Hydrogen in a spherical cavity with a screening cloud: Temple and Lehmann bounds

In atomic units, H = −½∇² − 1/r + 0.15 − 0.0005r² acts in the 3D continuum region r < 10, with ψ = 0 at r = 10. The terms after the first two are the potential of a uniform cloud of charge −1 that fills the ball. Enclose E, the second level with ℓ = 1. Levels are counted within that sector.

Bounds, including intermediate ones, are rounded outwards (lower ones down, upper ones up). Gaps and percentages come from the printed numbers.

If E < ρ ≤ E₃, the third level, then (H − E)(H − ρ) ≥ 0. That gives Temple's E ≥ ⟨H⟩ − variance/(ρ − ⟨H⟩) whenever ⟨H⟩ < ρ. The terms 0.15 − 0.0005r² are at least 0.1. Removing the wall at r = 10 lowers every level, to the Coulomb level n = 1 + 3 = 4, so E₃ ≥ −1²/(2·4²) + 0.1 = 0.06875. A share 0.46 of the kinetic energy holds −1/r above its level n = 2, −0.125/0.46. The other 0.54 sees the empty cavity, whose third level exceeds 0.5944, so E₃ ≥ 0.54·0.5944 − 0.125/0.46 + 0.1 ≥ 0.1492. The tangent 1/r ≤ 1/r² + 1/4 turns the empty cavity's Bessel order 3/2 into 1/2. That function's third positive zero exceeds 9.424, so E₃ ≥ 9.424²/200 − 1/4 + 0.1 ≥ 0.2940. Rounding down, take ρ = 0.29.

Put r = 10x and write the radial function as r f(x). On 0 < x < 1,
  Hf = [−x f″ − 4f′ − (20 − 30x + 10x³)f]/(200x).
The measure is x⁴ dx, and f needs f(1) = 0. The first four basis functions are
  f₁ = 1 − x,  Hf₁ = −(2/25)/x + 1/4 − (3/20)x − (1/20)x² + (1/20)x³
  f₂ = x − x²,  Hf₂ = −(1/50)/x − 1/20 + (1/4)x − (3/20)x² − (1/20)x³ + (1/20)x⁴
  f₃ = x² − x³,  Hf₃ = −1/20 − (1/100)x + (1/4)x² − (3/20)x³ − (1/20)x⁴ + (1/20)x⁵
  f₄ = x³ − x⁴,  Hf₄ = −(9/100)x + (1/25)x² + (1/4)x³ − (3/20)x⁴ − (1/20)x⁵ + (1/20)x⁶
i, j | ⟨fᵢ, fⱼ⟩ | ⟨fᵢ, Hfⱼ⟩ | ⟨Hfᵢ, Hfⱼ⟩
1, 1 | 1/105 | 71/126000 | 13/123750
1, 2 | 1/168 | 59/126000 | 1543/13860000
2, 2 | 1/252 | 293/693000 | 7793/60060000
1, 3 | 1/252 | 13/34650 | 199613/1801800000
2, 3 | 1/360 | 1/2772 | 124841/900900000
3, 3 | 1/495 | 73/225225 | 3123/20020000
1, 4 | 1/360 | 167/554400 | 49193/450450000
2, 4 | 1/495 | 731/2402400 | 32251/225225000
3, 4 | 1/660 | 10271/36036000 | 3827/22880000
4, 4 | 1/858 | 779/3003000 | 451939/2450448000

The 2×2 secular equation 82500ε² − 24040ε + 663 = 0 has roots 0.030844 and 0.26056 (rounded up), so E ≤ 0.26056. Lehmann's vector, which maximizes the Temple bound, is near
  f = 2f₁ − f₂ = 2 − 3x + x²,
  Hf = −(7/50)/x + 11/20 − (11/20)x + (1/20)x² + (3/20)x³ − (1/20)x⁴,
with ⟨H⟩ = 557/12650 ≈ 0.0440 and variance 0.003794. Subtracting 0.003794/0.246 ≈ 0.0154 gives E ≥ 0.0286.
The 3×3 secular equation 7865000ε³ − 6606875ε² + 1066120ε − 20384 = 0 has roots 0.022056, 0.18592 and 0.63207 (rounded up), so E ≤ 0.18592. Lehmann's vector is near
  f = 6f₁ − 17f₂ + 10f₃ = 6 − 23x + 27x² − 10x³,
  Hf = −(7/50)/x + 37/20 − (21/4)x + (19/4)x² − (7/20)x³ − (27/20)x⁴ + ½x⁵,
with ⟨H⟩ = 15581/82550 ≈ 0.18875 and variance 0.00239485. Subtracting 0.00239485/0.10125 ≈ 0.0237 gives E ≥ 0.1650.
The 4×4 secular equation ε⁴ − 1.88088ε³ + 0.896137ε² − 0.117722ε + 0.00201964 ≈ 0 has roots 0.020105, 0.18121, 0.45138 and 1.2282 (rounded up), so E ≤ 0.18121. Lehmann's vector is near
  f = 31f₁ − 112f₂ + 117f₃ − 39f₄ = 31 − 143x + 229x² − 156x³ + 39x⁴,
  Hf = −(6/25)/x + 15/2 − (3031/100)x + (2147/50)x² − (403/20)x³ − (28/5)x⁴ + (39/5)x⁵ − (39/20)x⁶,
with ⟨H⟩ = 28731/158500 ≈ 0.181268 and variance 1.489e-4. Subtracting 1.489e-4/0.1087 ≈ 0.001370 gives E ≥ 0.17989.

More polynomials close the gap, which is given relative to Δ = E₃ − E ≈ 0.267:
functions | Ritz upper | Temple with Ritz's vector | Lehmann lower | gap/Δ | seconds
2 | 0.27 | −1.95 | 0.02 | 0.94 | 0.002
3 | 0.186 | 0.126 | 0.165 | 0.079 | 0.003
4 | 0.1813 | 0.1786 | 0.1799 | 0.0052 | 0.004
5 | 0.181095 | 0.181018 | 0.181061 | 1.3e-4 | 0.005
7 | 0.181092652 | 0.181092491 | 0.181092575 | 2.9e-7 | 0.008
9 | 0.181092649277 | 0.181092649200 | 0.181092649245 | 1.2e-10 | 0.01

The lower bound that each floor gives, with four functions (the last is min Hψ/ψ for a polynomial with two nodes):
floor | ρ | Lehmann
free atom | 0.06875 | no bound
shared kinetic energy | 0.1492 | no bound
inverse-square tangent | 0.294 | 0.17999
local energy | 0.448 | 0.18075
At ρ = 0.29, raising the lower bound from 0.1799 to 0.181092649245 closes 85% of the 4-function gap.

Local-energy bounds on the lowest level at four values of ℓ:
ℓ | lower | upper
0 | −0.35151 | −0.35150
1 | 0.01986 | 0.01987
2 | 0.12427 | 0.12428
3 | 0.21570 | 0.21571
So E lies above the lowest levels of ℓ = 0, 1 and 2, and below every level of ℓ = 3.